Is there a gap in a four-state chain with the moves 01 ↔ 11, 10 ↔ 13 and 23 ↔ 33?

Each site of an infinite chain has the states |0⟩, |1⟩, |2⟩, |3⟩, and H = Σhᵢ, where hᵢ acts on 2 consecutive sites as P₁ + P₂ + P₃ + P₄, with orthogonal projectors on
P₁: 2|01⟩ − 3|11⟩
P₂: |10⟩ + |13⟩
P₃: 2|23⟩ − |33⟩
P₄: the span of |02⟩, |31⟩
Bound Δ, the infimum of the positive spectrum over all finite defects and domain walls between zero-energy states.

All bounds are rounded outwards (lower ones down, upper ones up). The percentage width comes from the printed bounds.

Up to period 3, the repeating patterns on which no term acts are 0, 2, 03, 12, 003, 032 and 122.

Upper bounds. H maps a finite defect in such patterns only to other shapes and positions of it, and any positive level among these is at least Δ. A search of hundreds of defects for low levels gave these examples:
- …000 23 000… and …000 33 000… form a closed class, which stays in place. On it 5H = [[9,−2], [−2,1]]. Here the lowest level is (5 − 2√5)/5 ≤ 0.1056.
- …000 223 000…, …000 233 000…, …000 333 000… and …000 323 000… form a closed class, which stays in place. On it 5H = [[9,−2,0,0], [−2,10,−2,0], [0,−2,2,−2], [0,0,−2,4]]. Here the lowest level is at most 0.08749, a root of 25x³ − 100x² + 100x − 8.
- …222 001 222…, …222 011 222…, …222 111 222…, …222 101 222… and …222 131 222… form a closed class, which stays in place. On it 26H = [[8,−12,0,0,0], [−12,26,−12,0,0], [0,−12,36,−12,0], [0,0,−12,21,13], [0,0,0,13,39]]. Here the lowest level is at most 0.0277334, a root of 4394x⁴ − 17576x³ + 20449x² − 5746x + 144.

On 3 sites, h₁+h₂ splits the strings on which it acts into connected classes. Those with the lowest nonzero levels are:
001 011 101 111 131: [[8,−12,0,0,0], [−12,26,0,−12,0], [0,0,21,−12,13], [0,−12,−12,36,0], [0,0,13,0,39]]/26, characteristic polynomial (x − 1)(4394x⁴ − 17576x³ + 20449x² − 5746x + 144), eigenvalues 0.0277, 0.367, 1, 1.63, …
002 (and 7 more with this spectrum): 1
010 013 110 113: [[21,13,−12,0], [13,21,0,−12], [−12,0,31,13], [0,−12,13,31]]/26, eigenvalues 0, 1 (×2), 2
012 112 (and 5 more with this spectrum): [[4,−6], [−6,9]]/13, eigenvalues 0, 1
023 033: [[9,−2], [−2,1]]/5, characteristic polynomial 5x² − 10x + 1, eigenvalues (5 − 2√5)/5, (5 + 2√5)/5
102 132: [[3,1], [1,1]]/2, characteristic polynomial 2x² − 4x + 1, eigenvalues (2 − √2)/2, (2 + √2)/2
103 123 133: [[5,0,5], [0,8,−4], [5,−4,7]]/10, characteristic polynomial x(10x² − 20x + 9), eigenvalues 0, (10 − √10)/10, (10 + √10)/10
223 233 323 333: [[4,−2,0,0], [−2,5,0,−2], [0,0,4,−2], [0,−2,−2,2]]/5, characteristic polynomial x(x − 1)(5x² − 10x + 4), eigenvalues 0, (5 − √5)/5, 1, (5 + √5)/5
301 311: [[4,−6], [−6,22]]/13, characteristic polynomial 13x² − 26x + 4, eigenvalues (13 − 3√13)/13, (13 + 3√13)/13

Lower bounds. Let εₘ be the least nonzero level of m consecutive terms with open ends. Terms more than 1 apart commute, so their products are ≥ 0, and ‖h‖ ≤ 1. Squaring the block and adding its translates, as Knabe did, then gives Δ ≥ (mεₘ − 1)/(m − 1), which no length below makes positive. More flexibly, a semidefinite program makes Σᵢⱼhᵢhⱼ/(m − |i − j|) − γΣhᵢ/m + Y⊗1 − 1⊗Y ≥ 0 on the block, where Y acts on the excited states of m − 1 terms, within each class of strings that they connect. Over all translates Y cancels and only distant products are missing, so H² ≥ γH and Δ ≥ γ.
m | largest matrix | εₘ ≥ | in the class of | unknowns in Y | γ | seconds
2 | 5 | 0.0277 | 001 | 5 | fails (≈ −0.75) | 0.02
3 | 12 | 0.0277 | 0010 | 59 | fails (≈ −0.0029) | 0.06
4 | 29 | 0.0277 | 00100 | 455 | 0.0277333 | 0.7
5 | 70 | 0.0277 | 001000 | – | not run | 0.2

What mattered at m = 4. Each version of that inequality is limited by a worst block state (uncertified), whose products at distance 0, 1, … add up to about the best γ, in units of its energy. With Y = 0 it has 25, 35, 25, 15% of its energy on successive terms (averaged over degenerate states), whereas Y forces equal shares.
version | % of its energy in the leading parts of h | products by distance | γ
Y = 0 | P₁: 65, P₂: 23, P₄: 12 | 1.000, −1.296, ≈0, ≈0 | none
no products beyond distance 1 | P₁: 74, P₄: 19, P₂: 7 | 1.000, −1.190 | none
full | P₁: 65, P₂: 23, P₄: 12 | 1.0000, −0.9723, ≈0, ≈0 | 0.0277333

So 0.0277333 ≤ Δ ≤ 0.0277334, a width of under 0.001% of the upper bound.